A particle in a polyomino of 21 squares

· · A B · ·
· C D E F ·
G H I J K L
M N O P Q R
· S T U · ·

A to U are unit squares. Bound the lowest eigenvalue λ of the continuum −∇² in the lettered region, with ψ = 0 on its walls. Where is the coarse lower bound's slack?

Bounds are rounded outwards (lower ones down, upper ones up). Gaps come from the printed bounds.

Enlarging the region lowers λ, so the enclosing 6×5 box gives λ ≥ π²(1/36 + 1/25) ≥ 0.6689. Rounding it into a disc of the same area 21 also lowers it (Faber–Krahn), so λ ≥ 2.4048²π/21 ≥ 0.8651. Along a wall-to-wall chord of length ℓ, the kinetic energy is at least π²/ℓ² per unit probability. Summed over the axis-parallel chords through a point, 1/ℓ² is 1/36 + 1/25 = 61/900 in I, J, O and P; 1/36 + 1/16 = 13/144 in H and N; 1/25 + 1/16 = 41/400 in D and E; 1/16 + 1/16 = 1/8 in C; 1/36 + 1/9 = 5/36 in K and Q; 1/25 + 1/9 = 34/225 in T and U; and no less in A, B, F, G, L, M, R and S. So λ ≥ 61π²/900 ≥ 0.6689.

The inscribed 4×3 rectangle CDEFHIJKNOPQ gives λ ≤ 25π²/144 ≤ 1.714. A better trial state mixes the normalized ground states of four rectangles, each extended by zero: u₁ on CDEFHIJKNOPQ (4×3, level 1.714), u₂ on CDEHIJNOPSTU (3×4, level 1.714), u₃ on GHIJKLMNOPQR (6×2, level 2.742) and u₄ on ABDEIJOPTU (2×5, level 2.863). Where they overlap, (∫uᵢuⱼ, ∫∇uᵢ·∇uⱼ) is (0.794, 0.980) for u₁u₂; (0.758, 1.04) for u₁u₃; (0.768, 0.778) for u₁u₄; (0.695, 0.621) for u₂u₃; (0.753, 1.13) for u₂u₄; (0.528, 0.354) for u₃u₄. These are rounded to the safe side, and ψ = 9u₁ + 10u₂ + 4u₃ + 3u₄ has ∫ψ² ≥ 558.42 and ∫|∇ψ|² ≤ 799.141, so λ ≤ 1.432.

Hersch's method gives each shared edge its own number p, and adds p∫ψ² over that edge to the energy on one side and −p∫ψ² on the other, which changes nothing in total. Each square then separates into intervals with these Robin coefficients at their ends (∞ at walls), and λ is at least the lowest square's level. The table gives each interval's two coefficients and its ground state, with rounded constants and coordinates measured within the square, and adds up the exact levels, each rounded down.

square | x ends: ground state | y ends: ground state | level ≥
A | (∞, 0.02): sin(1.58x) | (−1.45, ∞): sinh(1.22(1−y)) | 2.507 − 1.478 = 1.029
B | (−0.02, ∞): sin(1.56(1−x)) | (−1.43, ∞): sinh(1.19(1−y)) | 2.427 − 1.407 = 1.020
C | (∞, −0.84): sin(0.682x) | (−0.81, ∞): sin(0.741(1−y)) | 0.464 + 0.548 = 1.012
D | (0.84, 0.04): cos(0.836x − 0.79) | (−0.42, 1.45): sin(0.558(1−y) + 0.37) | 0.698 + 0.311 = 1.009
E | (−0.04, 0.94): cos(0.810x + 0.049) | (−0.39, 1.43): sin(0.597(1−y) + 0.40) | 0.656 + 0.355 = 1.011
F | (−0.94, ∞): sin(0.422(1−x)) | (−0.7, ∞): sin(0.921(1−y)) | 0.177 + 0.847 = 1.024
G | (∞, −1.49): sinh(1.27x) | (0.09, ∞): sin(1.63(1−y)) | −1.623 + 2.644 = 1.021
H | (1.49, −0.46): sin(0.505x + 0.33) | (0.1, 0.81): cos(0.867y − 0.11) | 0.255 + 0.750 = 1.005
I | (0.46, 0.07): cos(0.690x − 0.59) | (0.15, 0.42): cos(0.727y − 0.20) | 0.475 + 0.528 = 1.003
J | (−0.07, 0.58): cos(0.632x + 0.11) | (0.25, 0.39): cos(0.777y − 0.31) | 0.399 + 0.603 = 1.002
K | (−0.58, 1.7): sin(0.312(1−x) + 0.18) | (0.32, 0.7): cos(0.955y − 0.32) | 0.097 + 0.912 = 1.009
L | (−1.7, ∞): sinh(1.55(1−x)) | (0.55, ∞): sin(1.86(1−y)) | −2.418 + 3.454 = 1.036
M | (∞, −1.39): sinh(1.12x) | (∞, −0.09): sin(1.51y) | −1.266 + 2.284 = 1.018
N | (1.39, −0.41): sin(0.555x + 0.38) | (1.19, −0.1): cos(0.838y − 0.96) | 0.307 + 0.702 = 1.009
O | (0.41, 0.17): cos(0.736x − 0.51) | (0.85, −0.15): cos(0.679y − 0.90) | 0.541 + 0.461 = 1.002
P | (−0.17, 0.91): cos(0.683x + 0.24) | (1.32, −0.25): sin(0.735y + 0.51) | 0.466 + 0.540 = 1.006
Q | (−0.91, 1.07): sinh(0.880(1−x) + 1.2) | (∞, −0.32): sin(1.34y) | −0.775 + 1.783 = 1.008
R | (−1.07, ∞): sinh(0.461(1−x)) | (∞, −0.55): sin(1.11y) | −0.213 + 1.234 = 1.021
S | (∞, −0.4): sin(1.26x) | (∞, −1.19): sinh(0.769y) | 1.598 − 0.593 = 1.005
T | (0.4, 0.21): cos(0.757x − 0.49) | (∞, −0.85): sin(0.661y) | 0.572 + 0.436 = 1.008
U | (−0.21, ∞): sin(1.42(1−x)) | (∞, −1.32): sinh(1.01y) | 2.028 − 1.024 = 1.004

Hence λ ≥ 1.002, set by J and O. Subdividing tightens this. Each row below uses the optimal p on its grid for the lower bound, and Rayleigh–Ritz with piecewise biquadratic functions for the upper one. Graded parts grow as 1:3:5:… from both ends.

parts per side | numbers p | functions | lower | upper | gap/upper | time
1 | 31 | 63 | 1.007 | 1.095 | 8.0% | 9 ms
2 equal | 146 | 293 | 1.041 | 1.086 | 4.1% | 20 ms
4 equal | 628 | 1257 | 1.061 | 1.083 | 2.0% | 70 ms
8 equal | 2600 | 5201 | 1.0717 | 1.0808 | 0.84% | 0.3 s
8 graded | 2600 | 5201 | 1.0752 | 1.0801 | 0.45% | 0.3 s
16 graded | 10576 | 21153 | 1.0784 | 1.0799 | 0.14% | 1.4 s

The certificate's 1.002 closes 64% of the gap between Faber–Krahn's 0.8651 and the upper bound 1.0799.

With undivided squares, the best p makes all 21 levels equal, and their Lagrange multipliers act as probabilities. On the best trial state the 21 inequalities have a total slack of 1.0799 − 1.007 ≈ 0.073. The shares, uncertified, are:

square | multiplier | trial probability | slack
I | 16.7% | 17.9% | 0.9%
J | 14.8% | 15.6% | 0.8%
O | 12.7% | 13.6% | 0.5%
P | 9.3% | 9.5% | 18.7%
D | 7.8% | 7.3% | 13.9%
H | 7.2% | 7.0% | 13.3%
E | 7.3% | 6.8% | 12.1%
N | 6.0% | 5.9% | 9.0%
K | 5.1% | 4.6% | 8.4%
T | 2.5% | 2.4% | 0.3%
Q | 2.2% | 2.1% | 2.5%
C | 1.6% | 1.5% | 4.2%
F | 1.4% | 1.2% | 3.2%
U | 1.1% | 1.1% | 2.7%
S | 0.9% | 0.8% | 1.3%
A | 0.8% | 0.6% | 1.9%
B | 0.7% | 0.6% | 1.7%
G | 0.7% | 0.5% | 1.8%
M | 0.6% | 0.5% | 1.4%
L | 0.4% | 0.3% | 1.2%
R | 0.2% | 0.2% | 0.2%